Which solvable potential comes closest to a string-breaking potential for charmonium?

In the continuum in three dimensions, H = −0.625∇² + V(r), in GeV and GeV⁻¹, for two quarks of mass 1.6, with V(r) = −0.5/r + 2(1 − e^(−0.1r)). With n radial nodes, bound the levels (n = 1, ℓ = 2), (n = 2, ℓ = 1), (n = 0, ℓ = 4) and (n = 2, ℓ = 3) by pointwise comparison with solvable potentials. Errors, in brackets, are relative to the binding energy below V(∞) = 2.

Bounds are rounded outwards (lower ones down, upper ones up). Errors and the gap come from the printed numbers.

Let U be V plus the centrifugal term. If U − W ≥ c everywhere, min–max puts each level above c plus W's level, and U − W ≤ c puts it below. Each c is proved in interval arithmetic, for rounded parameters. Only some of the forms tried are listed. On each side the last is the best, leaving aside any that barely improves on a simpler one. Errors are measured from the middle of the node count's interval.

For n = 1, ℓ = 2, U = −0.5/r + 2(1 − e^(−0.1r)) + 3.75/r², and a validated node count gives 1.21688 < E < 1.21689.
- The Coulomb form, W = 0.625[s(s − 1)/r² − b/r], has the level 0.625[−b²/(2n + 2s)²]. With s = 3 and b = 6.06: W = 3.75/r² − 3.7875/r and U − W ≥ 1.443, tightest at r ≈ 5.3. Adding 0.625[−(6.06/8)²] ≈ −0.3586 gives E ≥ 1.084 (17%).
- The Pöschl–Teller form, W = 0.625[α²s(s − 1)/sinh²(αr) − α²b(b + 1) sech²(αr)], has the level 0.625[−α²(b − s − 2n)²] if b > s + 2n. With α = 0.14, s = 2.62 and b = 9.32: W = 0.0519939/sinh²(0.14r) − 1.1782344 sech²(0.14r) and U − W ≥ 1.47953, tightest at r ≈ 2.6 and 8.0. Adding 0.625[−(0.14·4.7)²] ≈ −0.27060 gives E ≥ 1.2089 (1.0%).
- From below, the search found no gain from moving s away from 3 in the Coulomb form.
- Kratzer, with s = 6.79 and b = 19.3: W = 24.5713125/r² − 12.0625/r and U − W ≤ 2.2677, tightest at r ≈ 4.8 and 26. Adding 0.625[−(19.3/15.58)²] ≈ −0.9591 gives E ≤ 1.309 (12%).
- Pöschl–Teller, with α = 0.095, s = 3 and b = 16.3: W = 0.03384375/sinh²(0.095r) − 1.59059984375 sech²(0.095r) and U − W ≤ 2, tightest at r ≈ 6.5 and ∞. Adding 0.625[−(0.095·11.3)²] ≈ −0.7203 gives E ≤ 1.280 (8.1%).
- The trigonometric Rosen–Morse form, W = 0.625[s(s − 1)α²/sin²(αr) − bα cot(αr)], has the level 0.625[−b²/(2n + 2s)² + α²(n + s)²] inside a wall at π/α. With α = 0.15, s = 3.96 and b = 6.4: W = 0.164835/sin²(0.15r) − 0.6 cot(0.15r) and U − W ≤ 1.1412, tightest at r ≈ 2.8 and 8.2. Adding 0.625[0.744² − (6.4/9.92)²] ≈ 0.08581 gives E ≤ 1.228 (1.4%).
The gap is 2.4%. This is how far the two best curves lie from U:
r | 2 | 3.2 | 7.2 | 9.1 | 11
probability inside r | 2% | 15% | 49% | 84% | 98%
Pöschl–Teller, below | 0.0149 | 0.0059 | 0.0018 | 0.0038 | 0.0277
trigonometric Rosen–Morse, above | 0.0390 | 0.0040 | 0.0031 | 0.0027 | 0.0349

For n = 2, ℓ = 1, U = −0.5/r + 2(1 − e^(−0.1r)) + 1.25/r², and a validated node count gives 1.3004 < E < 1.3005.
- Coulomb, with s = 2 and b = 6.09: W = 1.25/r² − 3.80625/r and U − W ≥ 1.4466, tightest at r ≈ 5.3. Adding 0.625[−(6.09/8)²] ≈ −0.3622 gives E ≥ 1.084 (31%).
- Pöschl–Teller, with α = 0.14, s = 1.59 and b = 9.93: W = 0.011491725/sinh²(0.14r) − 1.329552525 sech²(0.14r) and U − W ≥ 1.5086, tightest at r ≈ 1.8 and 9.3. Adding 0.625[−(0.14·4.34)²] ≈ −0.2307 gives E ≥ 1.277 (3.4%).
- The oscillator form, W = 0.625[s(s − 1)/r² + b²r²], has the level 0.625[b(4n + 2s + 1)]. With s = 2 and b = 0.0973: W = 1.25/r² + 0.00591705625r² and U − W ≤ 0.6604, tightest at r ≈ 8.1. Adding 0.625[0.0973·13] ≈ 0.7906 gives E ≤ 1.451 (22%).
- Pöschl–Teller, with α = 0.089, s = 2 and b = 17.1: W = 0.00990125/sinh²(0.089r) − 1.53226794375 sech²(0.089r) and U − W ≤ 2.0027, tightest at r ≈ 7.4 and ∞. Adding 0.625[−(0.089·11.1)²] ≈ −0.6100 gives E ≤ 1.393 (13%).
- Trigonometric Rosen–Morse, with α = 0.16, s = 2.86 and b = 5.17: W = 0.0851136/sin²(0.16r) − 0.517 cot(0.16r) and U − W ≤ 1.1289, tightest at r ≈ 1.8 and 9.3. Adding 0.625[0.7776² − (5.17/9.72)²] ≈ 0.2011 gives E ≤ 1.330 (4.2%).

For n = 0, ℓ = 4, U = −0.5/r + 2(1 − e^(−0.1r)) + 12.5/r², and a validated node count gives 1.28467 < E < 1.28468.
- Coulomb, with s = 5 and b = 7.74: W = 12.5/r² − 4.8375/r and U − W ≥ 1.6231, tightest at r ≈ 6.4. Adding 0.625[−(7.74/10)²] ≈ −0.3744 gives E ≥ 1.248 (5.1%).
- Pöschl–Teller, with α = 0.12, s = 4.54 and b = 10.5: W = 0.1446444/sinh²(0.12r) − 1.08675 sech²(0.12r) and U − W ≥ 1.60242, tightest at r ≈ 8.1. Adding 0.625[−(0.12·5.96)²] ≈ −0.31969 gives E ≥ 1.2827 (0.28%).
- Pöschl–Teller, with α = 0.094, s = 5 and b = 16.3: W = 0.11045/sinh²(0.094r) − 1.557289775 sech²(0.094r) and U − W ≤ 2.0086, tightest at r ≈ 6.7. Adding 0.625[−(0.094·11.3)²] ≈ −0.7052 gives E ≤ 1.304 (2.7%).
- Kratzer, with s = 8.57 and b = 21.9: W = 40.5468125/r² − 13.6875/r and U − W ≤ 2.3216, tightest at r ≈ 6.2 and 22. Adding 0.625[−(21.9/17.14)²] ≈ −1.0203 gives E ≤ 1.302 (2.4%).
- Trigonometric Rosen–Morse, with α = 0.11, s = 6.3 and b = 9.88: W = 0.252511875/sin²(0.11r) − 0.67925 cot(0.11r) and U − W ≤ 1.37066, tightest at r ≈ 4.9 and 8.3. Adding 0.625[0.693² − (9.88/12.6)²] ≈ −0.08413 gives E ≤ 1.2866 (0.27%).

For n = 2, ℓ = 3, U = −0.5/r + 2(1 − e^(−0.1r)) + 7.5/r², and a validated node count gives 1.53163 < E < 1.53164.
- Coulomb, with s = 4 and b = 9.4: W = 7.5/r² − 5.875/r and U − W ≥ 1.7718, tightest at r ≈ 7.6. Adding 0.625[−(9.4/12)²] ≈ −0.3835 gives E ≥ 1.388 (31%).
- Pöschl–Teller, with α = 0.1, s = 3.34 and b = 13.5: W = 0.0488475/sinh²(0.1r) − 1.2234375 sech²(0.1r) and U − W ≥ 1.75885, tightest at r ≈ 13. Adding 0.625[−(0.1·6.16)²] ≈ −0.23716 gives E ≥ 1.5216 (2.1%).
- Pöschl–Teller, with α = 0.08, s = 4 and b = 18.1: W = 0.048/sinh²(0.08r) − 1.38284 sech²(0.08r) and U − W ≤ 2.0028, tightest at r ≈ 9.3 and ∞. Adding 0.625[−(0.08·10.1)²] ≈ −0.4080 gives E ≤ 1.595 (14%).
- Kratzer, with s = 7.87 and b = 21.3: W = 33.7918125/r² − 13.3125/r and U − W ≤ 2.3078, tightest at r ≈ 5.8 and 23. Adding 0.625[−(21.3/19.74)²] ≈ −0.7277 gives E ≤ 1.581 (11%).
- Trigonometric Rosen–Morse, with α = 0.089, s = 5.6 and b = 10.8: W = 0.1275281/sin²(0.089r) − 0.60075 cot(0.089r) and U − W ≤ 1.5729, tightest at r ≈ 13. Adding 0.625[0.6764² − (10.8/15.2)²] ≈ −0.0296 gives E ≤ 1.544 (2.6%).

By these comparisons, the step from (n = 1, ℓ = 2) up to (n = 0, ℓ = 4) is between 0.054 and 0.078, which proves their order.